Raising a lower bound one Pauli string at a time: the valence electrons of CSe at 2.60 Å

CSe, with its nuclei 2.60 Å apart along z. We keep 10 electrons in 8 delocalized RHF/def2-TZVP orbitals, named by their main parts, and freeze the other 30. Filled in the mean field: 1 = s(Se) + σ(C–Se) + s(C), 2 = s(Se) − s(C), 3 = σ(C–Se) − s(C), 4 = px(Se), 5 = py(Se). Empty: 6 = px(C), 7 = py(C), 8 = σ*(C–Se).

We keep only the states in which each of the orbital pairs (1, 7), (2, 6) and (3, 8) holds one up and one down electron. Orbitals 4 and 5 stay full. Each electron is then a qubit, which is 0 in the first orbital of its pair and 1 in the second. Qubits 1, 2 and 3 are the pairs' up electrons, and 4, 5 and 6 their down electrons. Leaving out states can only raise the energy, so a lower bound for these qubits is not one for the whole active space. In Pauli strings, with rounded coefficients in millihartree and without its constant or any very small terms, H is defined as the average of this sum and its image under the exchange of qubits 1 ↔ 4, 2 ↔ 5 and 3 ↔ 6:
−577 Z1 − 466 Z2 + 227 X3 − 29 Z3 + 25 Z1Z2 − 95 Z1X3 − 86 Z1Z3 + 46 X1X4 + 61 Z1Z4 + 57 Z1Z5 − 110 Z1X6 − 91 Z1Z6 − 74 Z2X3 − 64 Z2Z3 + 71 X2X5 + 34 Z2Z5 − 75 Z2X6 − 59 Z2Z6 + 84 X3X6 + 127 X3Z6 + 55 Z3Z6

E₀ is the lowest eigenvalue of this H. Its energy is linear in the moments, the expectation values of Pauli strings. As H is real, we can take the state to be real, so that strings with an odd number of Y's have moment zero. We also average the state over the exchange, so that a string and its image have the same moment. Minimizing ⟨H⟩ over all values of the moments that meet a chosen set of necessary conditions is a semidefinite program, and gives a lower bound (the moment or sum-of-squares hierarchy, or bootstrap).

The conditions that we impose are:
- Box bounds: every moment is within ±1.
- The square O†O has ⟨O†O⟩ ≥ 0 for every real combination O of the operators in a chosen basis, so that their moment matrix ⟨A†B⟩ is positive semidefinite. The basis can hold 1 and any string on one or two qubits, times i if it has an odd number of Y's. Products follow from X² = Y² = Z² = 1, XY = iZ, YZ = iX and ZX = iY. A moment enters the program when it first appears in H or in a condition, so a larger basis can bring new unknowns. So we test a candidate on the known part of its matrix, leaving out the operators whose products with it are new moments.

This H is small enough to diagonalize, so we do that first. To make a trial state, we take the main kets of the exact lowest state, and optimize and round their amplitudes. This trial state, which we don't normalize, gives an upper bound. Its kets give the qubits in order, with Z = 1 on 0 and Z = −1 on 1.
ψ = 500|000000⟩ − 75|001001⟩ − 37|010010⟩ − 32|001000⟩ − 32|000001⟩ − 18|100100⟩ + 7|011010⟩ + 7|010011⟩ + 7|011011⟩ + 4|101100⟩ + 4|100101⟩ + 3|101101⟩
Its energy is U ≈ −1159.469, and its correlation energy, counted from its first ket, is 19.5. By the gap we mean U minus the lower bound, and by a gain or loss a rise or fall of the lower bound. We also use E₀ to judge our progress and decide when to stop.

We start with these operators in the basis:
Basis: 1, X1, iY1, Z1, X2, iY2, Z2, X3, iY3, Z3, X4, iY4, Z4, X5, iY5, Z5, X6, iY6, Z6
The bound is then −1176.76.

At each step we look for single operators or small groups that would rule out the current minimizer, and shortlist them, mainly by cheap estimates that use ψ. We try each candidate by solving again, and keep the one that raises the bound most per operator. Those that we show or work through are picked afterwards: the winner, and a sample that favours large gains and violations. Choices are made before rounding, and ties or very near ties are broken arbitrarily. Gains, losses and computed bounds follow from the rounded gaps, so a very small gain or loss shows as zero. Moments, matrix entries, weights and other diagnostics are each rounded from unrounded values, so they can disagree in the last digits, or show as zero when small. Numbers are computed in floating point unless they are called proved. Proved bounds are rounded outwards, and the windows between them come from the printed numbers, as do percentages. By the minimizer we mean the optimal moments, taken near their analytic centre if they aren't unique.

The dual solution is a certificate: it writes ⟨H⟩ as the bound plus nonnegative terms, such as weighted squares. A term's slack is its value in ψ, so the slacks add up to the gap and show where the bound, or ψ, falls short. In a tight certificate, an operator's square can therefore have a large weight only if the operator nearly annihilates ψ. A certificate's split into squares isn't unique, so squares that we quote in different places can come from different splits. If a square averages to −v at the minimizer, forcing it up to zero should raise the bound by about kv²/2, where k is its stiffness. A new operator often gains more than that, since it allows other squares too. One extra solve gives the stiffness of every square: 1/k = gᵀ(∇²Φ)⁻¹g, where g is the gradient of that average with respect to the independent moments, and Φ = −μ Σ log det is the interior-point solver's barrier, summed over the blocks and scalar inequalities, at the central path's point with μ = gap/200.

Step 1. The gap is 17.29. We try 29 candidates, and show 10.
Terms with most slack, taking at most one from each block: the square of X3 + X6 + 0.83 Z3 + 1 + … with weight 40 has 12.2.
(a) The minimizer has ⟨Z3Z6⟩ = 0.47 (0.98 in ψ), ⟨X3X6⟩ = −0.51 (−0.28 in ψ; coefficient 84 in ⟨H⟩, counting every term with this moment), ⟨Y3Y6⟩ = 0.51 (0.30 in ψ; coefficient 0 in ⟨H⟩) and ⟨Z3⟩ = 0.86. For O = Z3 + Z6 + 0.9 iX3Y6 − 1.4,
⟨O†O⟩ = 4.77 + 2⟨Z3Z6⟩ − 1.8⟨Y3Y6⟩ − 5.6⟨Z3⟩ + 1.8⟨X3X6⟩ = 4.77 + 0.94 − 0.92 − 4.82 − 0.92 = −0.95, against 0.38 in ψ.
Adding iX3Y6 would bring in 4 new moments, and give the enlarged matrix the lowest eigenvalue −0.31, whose eigenvector's square has stiffness 240, which suggests a gain of 12. It gains 12.41.
(b) The minimizer has ⟨Z1Z3⟩ = 0.907. For O = X3Z6 − 0.9 X3Z4 − 0.5 Z3X6,
⟨O†O⟩ = 2.06 − 1.8⟨Z1Z3⟩ − ⟨Y3Y6⟩ = 2.060 − 1.633 − 0.510 = −0.083, against 0.059 in ψ.
Adding X3Z4, X3Z6 and Z3X6 would bring in 15 new moments, and give eigenvalue −0.35 and stiffness 98, so we expect 6.0. They gain 9.51, and separately they gain 0.09, 6.83 and 6.83.
Gains from other candidates: X1X4 → 1.08; Y1Y4 → 1.07; iY2X5 → 2.18; Y2Y5 → 1.94; iY3Z5, iY3Z6 and iZ3Y6 → 9.14; iY3X6 → 12.41; Y3Y6 → 6.83; iY3Z6 → 7.32.
We keep iX3Y6.

Step 2. The gap is 4.88. We try 29 candidates, and show 9.
Terms with most slack: the square of X3 + 0.85 iY3 + 0.78 Z6 + 1.18 + … with weight 55 has 2.2.
The minimizer has ⟨Z1Z3⟩ = 0.817 (0.95 in ψ), ⟨Z1⟩ = 0.990 and ⟨Z3⟩ = 0.876. For O = Z1 + Z3 − Z1Z3 − 1,
⟨O†O⟩ = 4 + 4⟨Z1Z3⟩ − 4⟨Z3⟩ − 4⟨Z1⟩ = 4.000 + 3.268 − 3.504 − 3.960 = −0.196, against 0.002 in ψ.
Adding Z1Z3 would bring in 9 new moments, and give eigenvalue −0.049 and stiffness 690, so we expect 0.83. It gains 0.31.
Other candidates:
add | lowest eigenvector of the enlarged matrix | eigenvalue −v | eigenvector's square in ψ | k | kv²/2 | gain
iY1X4 | 0.6 Z1 + 0.6 Z4 + 0.2 iY1X4 − 0.3 + … | −0.025 | 0.018 | 3300 | 1.0 | 1.42
iX2Y5 | 0.5 Z2 + 0.5 Z5 − 0.4 Z1 + 0.2 iX2Y5 + … | −0.048 | 0.0073 | 1300 | 1.5 | 1.77
iY2X5 | 0.5 Z2 + 0.5 Z5 − 0.4 Z1 + 0.2 iY2X5 + … | −0.048 | 0.0073 | 1300 | 1.5 | 1.77
Y2Y5 | 0.4 Z2 + 0.4 Z5 + 0.2 Y2Y5 − 0.8 | −0.025 | 0.0024 | 4000 | 1.3 | 0.97
iZ2Y5 | 0.8 iY5 + 0.4 X5 − 0.4 iZ2Y5 + 0.2 X2 | −0.026 | 0.0032 | 3300 | 1.1 | 0.98
X3X6 | 0.5 X3X6 − 0.5 X6 − 0.4 iY6 + 0.4 iX3Y6 + … | −0.077 | 0.0010 | 330 | 1.0 | 1.22
X3Z6 | 0.5 X3 − 0.4 X3Z6 + 0.4 Z6 − 0.5 + … | −0.079 | 0.0014 | 470 | 1.5 | 1.33
X3Z6, Z3X6, Z3Z6 | 0.4 Z6 + 0.4 Z3 − 0.3 Z3Z6 − 0.5 + … | −0.12 | 0.002 | 200 | 1.4 | 1.34
We keep iX2Y5. The new certificate has iX2Y5 in the square of Z5 + 0.17 iX2Y5 − 0.07 Z4 − 0.99 + …, with weight 191, and its cross terms with iX2Y5 supply 67 of the coefficient 71 of ⟨X2X5⟩ in ⟨H⟩.

Step 3. The gap is 3.11. We try 29 candidates, and show 8.
The minimizer has ⟨Z1Z4⟩ = 0.970 (1.000 in ψ), ⟨X1X4⟩ = −0.13 (−0.07 in ψ; coefficient 46 in ⟨H⟩), ⟨Y1Y4⟩ = 0.13 (0.07 in ψ; coefficient 0 in ⟨H⟩) and ⟨Z1⟩ = 0.992. For O = iY1 + 0.5 X1 − 0.5 iY1Z4 + 0.1 X4,
⟨O†O⟩ = 1.51 − 2⟨Z1⟩ + 0.5⟨Z1Z4⟩ + 0.1⟨X1X4⟩ − 0.1⟨Y1Y4⟩ = 1.5100 − 1.9840 + 0.4850 − 0.0130 − 0.0130 = −0.0150, against 0.0010 in ψ.
Adding iY1Z4 would bring in 6 new moments, and give eigenvalue −0.010 and stiffness 12000, so we expect 0.60. It gains 0.70.
Other candidates:
add | eigenvector | −v | in ψ | k | kv²/2 | gain
X1Z3 | 0.7 X1 + 0.7 iY1 − 0.1 X1Z3 − 0.08 iY4 | −0.0037 | 0.0030 | 84000 | 0.57 | 0.50
iZ1Y3 | 0.7 iY3 + 0.4 X3 − 0.4 iZ1Y3 + 0.4 Z6 + … | −0.010 | 0.0032 | 21000 | 1.1 | 0.48
iX1Y4 | 0.5 Z1 + 0.5 Z4 + 0.1 iX1Y4 − 0.7 + … | −0.012 | 0.0047 | 6200 | 0.45 | 1.04
X3X6 | 0.5 X3X6 − 0.5 X6 − 0.4 iY6 + 0.4 iX3Y6 + … | −0.079 | 0.0061 | 280 | 0.87 | 1.22
X3Z6 | 0.5 X3 − 0.4 X3Z6 + 0.4 Z6 − 0.5 + … | −0.073 | 0.0012 | 460 | 1.2 | 1.32
X3Z6, Y3Y6, iY3Z6 | 0.5 X3Z6 + 0.4 iY3Z6 − 0.4 X3 − 0.3 iX3Y6 + … | −0.12 | 0.001 | 180 | 1.3 | 1.37
iZ4Y6 | 0.7 iY6 − 0.4 iZ4Y6 + 0.3 Z3 + 0.3 X6 + … | −0.0081 | 0.0030 | 18000 | 0.59 | 0.30
We keep X3Z6.

Step 4. The gap is 1.789. We try 30 candidates, and show 6.
Terms with most slack: the square of X3 + 0.92 iY3 − 0.86 Z4 + 0.72 + … with weight 55 has 0.96.
The minimizer has ⟨Y2Y3X5⟩ = −0.098 (−0.02 in ψ; coefficient 0 in ⟨H⟩), ⟨X2X5⟩ = −0.169 (−0.150 in ψ; coefficient 71 in ⟨H⟩) and ⟨Z2⟩ = 0.9854. For O = iX2Y5 − Y2Y5 + 0.2 Z5 + 0.1 iY6,
⟨O†O⟩ = 2.05 − 2⟨Z2⟩ + 0.4⟨X2X5⟩ + 0.2⟨Y2Y3X5⟩ = 2.0500 − 1.9708 − 0.0676 − 0.0196 = −0.0080, against 0.0093 in ψ.
Adding Y2Y5 would bring in 5 new moments, and give eigenvalue −0.0082 and stiffness 7400, so we expect 0.25. It gains 0.658.
Gains from other candidates: Z1Z3 → 0.036; Z1X4 and iZ1Y4 → 0.478; iZ1Y4 → 0.478; X2X5 → 0.655; Y2Y6 → 0.251.
We keep Y2Y5. To see why Y2Y5 and iX2Y5 go together, note that Y2Y5|000000⟩ = iX2Y5|000000⟩. So this ket of ψ is annihilated by Y2Y5 − iX2Y5. Its square averages to 0.023 in ψ, against 1.0 for Y2Y5 alone. The new certificate has Y2Y5 in the square of iX2Y5 − 0.91 Y2Y5 + 0.44 Z2 − 0.51 + …, with weight 148.

Step 5. The gap is 1.131. We try 29 candidates, and show 6.
Terms with most slack: the square of Z4 − 0.92 X3 − 0.9 iY3 − 1.25 + … with weight 40 has 0.58.
add | eigenvector | −v | in ψ | k | kv²/2 | gain
iX1Y4 | 0.6 Z4 + 0.6 Z1 + 0.1 iX1Y4 − 0.3 + … | −0.017 | 0.0034 | 4600 | 0.66 | 0.625
iY1X4 | 0.6 Z4 + 0.6 Z1 + 0.1 iY1X4 − 0.3 + … | −0.017 | 0.0034 | 4600 | 0.66 | 0.625
Z2Z4 | 0.5 Z2 + 0.5 Z4 − 0.5 Z2Z4 − 0.5 | −0.0038 | <0.00001 | 18000 | 0.13 | 0.084
X2X5 | 0.8 iX2Y5 + 0.4 X2X5 − 0.4 Y2Y5 + 0.06 Z2 + … | −0.00070 | 0.00010 | 270000 | 0.066 | 0.089
iY2X5 | 0.8 Y2Y5 − 0.4 iX2Y5 − 0.4 iY2X5 − 0.1 Z2 + … | −0.00076 | 0.00014 | 210000 | 0.061 | 0.089
iZ5Y6 | 0.5 Z5 + 0.5 Z2 − 0.4 Z1 − 0.2 iZ5Y6 + … | −0.00078 | 0.0035 | 120000 | 0.037 | 0.051
We keep iX1Y4.

Step 6. The gap is 0.506. We try 29 candidates, and show 9.
Terms with most slack: the square of X3 + 0.92 Z3 + 0.89 X6 + 0.72 iY3 + … with weight 29 has 0.39.
add | eigenvector | −v | in ψ | k | kv²/2 | gain
iX1Y3 | 0.7 iY4 + 0.7 X4 + 0.05 iX1Y3 − 0.05 iY1 + … | −0.0028 | 0.0022 | 14000 | 0.055 | 0.121
Y1Y3 | 0.7 X4 + 0.7 iY4 + 0.08 X1 + 0.05 Y1Y3 + … | −0.0028 | 0.0022 | 14000 | 0.055 | 0.121
Y1Y3, Y1Y6 | 0.7 X4 + 0.7 iY4 + 0.08 X1 + 0.04 Y1Y3 + … | −0.0043 | 0.0032 | 5900 | 0.055 | 0.134
Y1Y4 | 0.7 iX1Y4 − 0.7 Y1Y4 + 0.05 Z4 + 0.04 iY6 + … | −0.0056 | 0.0044 | 7100 | 0.11 | 0.412
X1X4 | 0.7 iX1Y4 + 0.7 X1X4 + 0.05 Z4 + 0.04 iY6 + … | −0.0056 | 0.0044 | 7100 | 0.11 | 0.412
iZ1Y6 | 0.5 iZ1Y6 − 0.4 iY6 − 0.4 Z4 − 0.4 Z1 + … | −0.0051 | 0.0028 | 6400 | 0.083 | 0.242
iY2X5 | 0.8 Y2Y5 − 0.4 iX2Y5 − 0.4 iY2X5 − 0.1 Z5 + … | −0.00031 | 0.000042 | 160000 | 0.008 | 0.006
X3Z4 | 0.5 Z4 + 0.5 X3Z4 − 0.4 X3 − 0.4 + … | −0.0029 | 0.0014 | 15000 | 0.063 | 0.072
Z3Z4, Z3X6, Z4X6 | 0.5 Z4X6 + 0.5 Z3Z4 − 0.4 X6 − 0.4 + … | −0.0059 | 0.0021 | 6300 | 0.11 | 0.146
We keep Y1Y4. Note that Y1Y4|000000⟩ = iX1Y4|000000⟩. So this ket of ψ is annihilated by Y1Y4 − iX1Y4. Its square averages to 0.006 in ψ, against 1.0 for Y1Y4 alone. The new certificate has Y1Y4 in the square of iX1Y4 − 0.97 Y1Y4 + 0.27 Z1 − 0.29 + …, with weight 184.

Step 7. The gap is 0.094. We try 29 candidates, and show 6.
Terms with most slack: the square of iX2Y5 − 0.99 X3 − 0.91 iY3 − 1.44 + … with weight 41 has 0.041.
add | eigenvector | −v | in ψ | k | kv²/2 | gain
iY1Z4, Y4Y6 | 0.8 iY1 + 0.4 X1 − 0.4 iY1Z4 + 0.06 X4 + … | −0.00012 | 0.00010 | 890000 | 0.006 | 0.005
iZ1Y6 | 0.5 Z4 + 0.5 Z1 − 0.2 iZ1Y6 − 0.4 + … | −0.00032 | 0.00031 | 290000 | 0.015 | 0.023
iZ2Y3 | 0.5 Z2 + 0.5 Z5 − 0.4 Z4 − 0.2 iZ2Y3 + … | −0.00059 | 0.00040 | 170000 | 0.030 | 0.024
iY2X5 | 0.8 Y2Y5 − 0.4 iX2Y5 − 0.4 iY2X5 − 0.1 Z2 + … | −0.00043 | 0.000052 | 200000 | 0.018 | 0.016
iZ2Y6 | 0.5 Z5 + 0.5 Z2 − 0.4 Z1 − 0.2 iZ2Y6 + … | −0.00065 | 0.00039 | 120000 | 0.025 | 0.023
iY3Z5 | 0.5 Z2 + 0.5 Z5 − 0.4 Z4 − 0.2 iY3Z5 + … | −0.00065 | 0.00039 | 130000 | 0.027 | 0.027
We keep iY3Z5.

With 7 operators added, the bound is −1159.536 and the gap is 0.067. We stop here, because little is left to gain in this way.

Putting every allowed operator into the basis would leave a gap of 0.019.

To see which of the first 6 choices still matter, we take each out of the final basis in turn:
operators | gain when added | loss if removed now
iX3Y6 | 12.41 | 2.578
iX2Y5 | 1.77 | 0.991
X3Z6 | 1.32 | 0.867
Y2Y5 | 0.658 | 0.224
iX1Y4 | 0.625 | 0.524
Y1Y4 | 0.412 | 0.425

A cheaper search takes the candidate with the highest score per operator at each step, without trying the others. Let −v be the lowest eigenvalue that the candidate's block would have at the minimizer, and s the average in ψ of that eigenvector's square. From the same start, each score picks up to 7 operators, and stops sooner if it finds no candidate that fits. These are its picks, and the gap after each:
By the violation v: iX3Y6 → 4.88; X3Z6 → 3.55; iX2Y5 → 1.789; X1Z4 and iY1Z4 → 1.311; iZ2Y6 → 0.823; Y3Y6 → 0.692.
By the relative violation v/(v + s): Z1Z5 → 16.81; Z3Z5 → 16.46; Z1Z3 → 16.24; X2X5 → 15.15; iY3X6 → 2.878; Z3X6 → 1.909; Z1Z2 → 1.821.
By their product v²/(v + s): iX3Y6 → 4.88; X3Z6 → 3.55; iX2Y5 → 1.789; X1Z4 and iY1Z4 → 1.311; iZ5Y6 → 0.819; Y3Y6 → 0.675.
By the estimate kv²/2, capped at gap × v/(v + s): Y3Y6 → 10.46; iX3Y6 → 3.82; X2X5 → 2.843; iX1Y4 → 1.883; Z3X6 → 1.387; Z2X3 → 1.226; Z2Z6 → 0.757.
The search above left 0.067 after 7 operators.

For a proof in whole numbers, we take the conditions that we chose, and leave out operators or split blocks wherever that loses little. We then search for whole numbers near their sum-of-squares certificate for 40⟨H⟩, by lattice reduction and simulated annealing. Each Gram matrix W below is given by its lower triangle. It is positive semidefinite, since in Gaussian elimination every pivot is positive, and so Σ W_AB ⟨A†B⟩ ≥ 0.

iX1Y4: 7650
Y1Y4: −7448 7269
iX2Y5: 0 0 6622
Y2Y5: 7 0 −6261 5966
1: −2272 2021 −1794 1387 5032
X3: −117 −18 −435 170 1918 2850
Z4: 920 −725 115 0 −2268 −1603 1892
iY3: 0 −119 0 −184 1624 2104 −1381 1644
Z1: 2021 −1860 52 0 −1824 −877 1231 −730 1253
Z5: 603 −575 1420 −1159 −1690 −965 306 −621 344 1232
Z6: −134 44 −436 245 1390 1829 −1059 1342 −603 −711 1218
Z2: −526 575 1387 −1153 −1508 −1247 796 −943 194 697 −859 1140
Z3: −69 −44 181 −245 952 1422 −1217 1142 −661 −103 911 −569 1022
X6: −115 18 83 −170 1179 1115 −1023 916 −597 −233 739 −553 758 664
iY6: 0 −69 276 −305 766 526 −701 490 −407 −12 365 −292 478 449 360
iX3Y6: 0 −52 0 −61 599 794 −586 621 −315 −184 522 −356 490 384 227 255
X3Z6: −3 0 −4 0 337 −369 0 −190 0 0 −214 0 −158 −39 43 −77 192
iY3Z5: 0 0 −338 276 327 218 −41 139 −16 −263 158 −193 18 49 0 40 0 63
Pivots: 7650, 18, 6622, 44, 559, 184, 69, 20, 12, 46, 2.7, 2.4, 0.37, 1.4, 0.007, 0.006, 0.12, 0.005

Subtract the averages of all these from 40⟨H⟩. For example, these coefficients of 40⟨H⟩ split as follows:
⟨X3⟩: 9080 = 9080 (Gram matrices)
⟨Z1X6⟩: −4400 = −4400 (Gram matrices)
⟨X2X5⟩: 2840 = 2840 (Gram matrices)
⟨X3X6⟩: 3360 = 3360 (Gram matrices)
⟨X3Z6⟩: 5080 = 5080 (Gram matrices)
The remainder is −46324 − 22⟨Z1Z4⟩ − 34⟨Z2Z5⟩ − 2⟨Z3Z6⟩, which by the box bounds is at least −46382.
So E₀ ≥ −46382/40. The computed bound was −1159.536, so this shorter proof gives up 0.014.

With the trial state, we have proved −1159.550 ≤ E₀ ≤ −1159.469, a window of 0.081, or 0.42% of ψ's correlation energy. Our earlier diagonalization gave E₀ ≈ −1159.488, so the lower bound is off by 0.062 and the upper by 0.019.